Ising network of six spins with a mode that stretches two bonds

With Pauli matrices X, Y, Z, and no cut-off on the quanta, whose energy is the unit,
H = h + a†a + gV(a + a†), g = 0.4,
h = 0.25(X₁ + X₂ + X₃ + X₄ + X₅ + X₆) − 0.5(Z₁Z₂ + Z₂Z₃ + Z₂Z₄ + Z₂Z₅ + Z₂Z₆ + Z₃Z₄ + Z₄Z₅ + Z₅Z₆),
V = Z₂Z₅ + Z₃Z₄.
Enclose the lowest energy E.

Bounds are rounded outwards (lower ones down, upper ones up). Gaps come from the printed numbers.

h has the lowest level −4.176. With |A|² = A†A, dropping |a + gV|² leaves h − 0.16V² ≥ −4.8001, where
V² = 2 + 2Z₂Z₃Z₄Z₅.
The bound ignores the commutators
C = [h, V] = −0.5i(Y₂Z₅ + Z₂Y₅ + Y₃Z₄ + Z₃Y₄),
D = [V, C] = −X₂ − X₃ − X₄ − X₅,
C†C = 1 + 0.5(X₂X₅ + X₃X₄) + 0.5(Y₂Y₃Z₄Z₅ + Y₂Z₃Y₄Z₅ + Z₂Y₃Z₄Y₅ + Z₂Z₃Y₄Y₅).

Eigenstates have ⟨[H, Va]⟩ = ⟨(C − V)a − gV²⟩ = 0. Adding cg times this and its adjoint turns the square into |a + g(1 − c)V − gcC|², and leaves h − g²[(1 + c²)V² − c(1 − c)D + c²C†C]. Its lowest level, a lower bound on E for any c, is at least −4.7987 at c = 0.02, −4.7982 at 0.03, −4.7979 at 0.05, −4.8001 at 0.1 and −4.8069 at 0.15 (near the best of eleven values tried, 20 ms in all). For c = 0.05 the operator is
h − 0.1604V² + 0.0076D − 0.0004C†C = −0.3212 + 0.25(X₁ + X₆) + 0.2424(X₂ + X₃ + X₄ + X₅) − 0.5(Z₁Z₂ + Z₂Z₃ + Z₂Z₄ + Z₂Z₅ + Z₂Z₆ + Z₃Z₄ + Z₄Z₅ + Z₅Z₆) − 0.0002(X₂X₅ + X₃X₄) − 0.0002(Y₂Y₃Z₄Z₅ + Y₂Z₃Y₄Z₅ + Z₂Y₃Z₄Y₅ + Z₂Z₃Y₄Y₅) − 0.3208Z₂Z₃Z₄Z₅.

The adiabatic bound works with the coordinate q = (a + a†)/2 instead. The zero-point energy of an oscillator of frequency κ gives a†a ≥ (1 − κ²)q² − (1 − κ)/2, and what is left can be minimized at each q. The lowest level of h + 0.8qV is concave in q, so it lies above its chords, and its slope is at most 1.6 in size. At q = −1, −0.8, …, 1 it is at least −5.745, −5.429, −5.114, −4.8, −4.488, −4.177, −3.869, −3.565, −3.268, −2.986, −2.736. With κ = 0.3 the worst piece is −4.165 + 1.58q + 0.91q² − 0.35, at q ≈ −0.868, so E ≥ −5.201. A finer and wider grid gives −5.2004 at κ = 0.3, and a coherent state at q = −0.8 gives E ≤ −4.788.

Ritz gives −4.603 with 1 quantum, −4.740 with 2, −4.7891 with 4 and −4.7909340 with 8. From below, E ≥ x if every 64×64 pivot Fₙ = h + n − x − (n + 1)g²VFₙ₊₁⁻¹V is positive, where a completed square shows Fₙ ≥ n/2 for large n. With that and Ritz at 16 quanta, E is in [−4.7909343, −4.7909342] (90 ms). Relative to the shift from h's level (≈ 0.615) the gaps are 1.5% (square), 1.1% (commutator) and 67% (adiabatic).

uncertified means | h | V² | D | C†C
lowest level at c = 0 | −4.17 | 3.92 | 0.57 | 1.02
at c = 0.05 | −4.17 | 3.92 | 0.55 | 1.02
Ritz state, with ⟨a†a⟩ ≈ 0.62 | −4.17 | 3.94 | 0.49 | 1.02

As g varies, with the lower bounds on the left:
g | square | commutator (c) | adiabatic (κ) | E | coherent state
0.1 | −4.216 | −4.215 (0.05) | −4.381 (0.8) | [−4.215, −4.214] | −4.213
0.2 | −4.332 | −4.331 (0.05) | −4.613 (0.6) | [−4.329, −4.328] | −4.327
0.3 | −4.527 | −4.525 (0.05) | −4.882 (0.45) | [−4.521, −4.520] | −4.518
0.4 | −4.801 | −4.798 (0.05) | −5.201 (0.3) | [−4.791, −4.790] | −4.788
0.6 | −5.587 | −5.584 (0.05) | −6.030 (0.15) | [−5.575, −5.574] | −5.572
0.8 | −6.695 | −6.692 (0.03) | −7.157 (0.1) | [−6.682, −6.681] | −6.679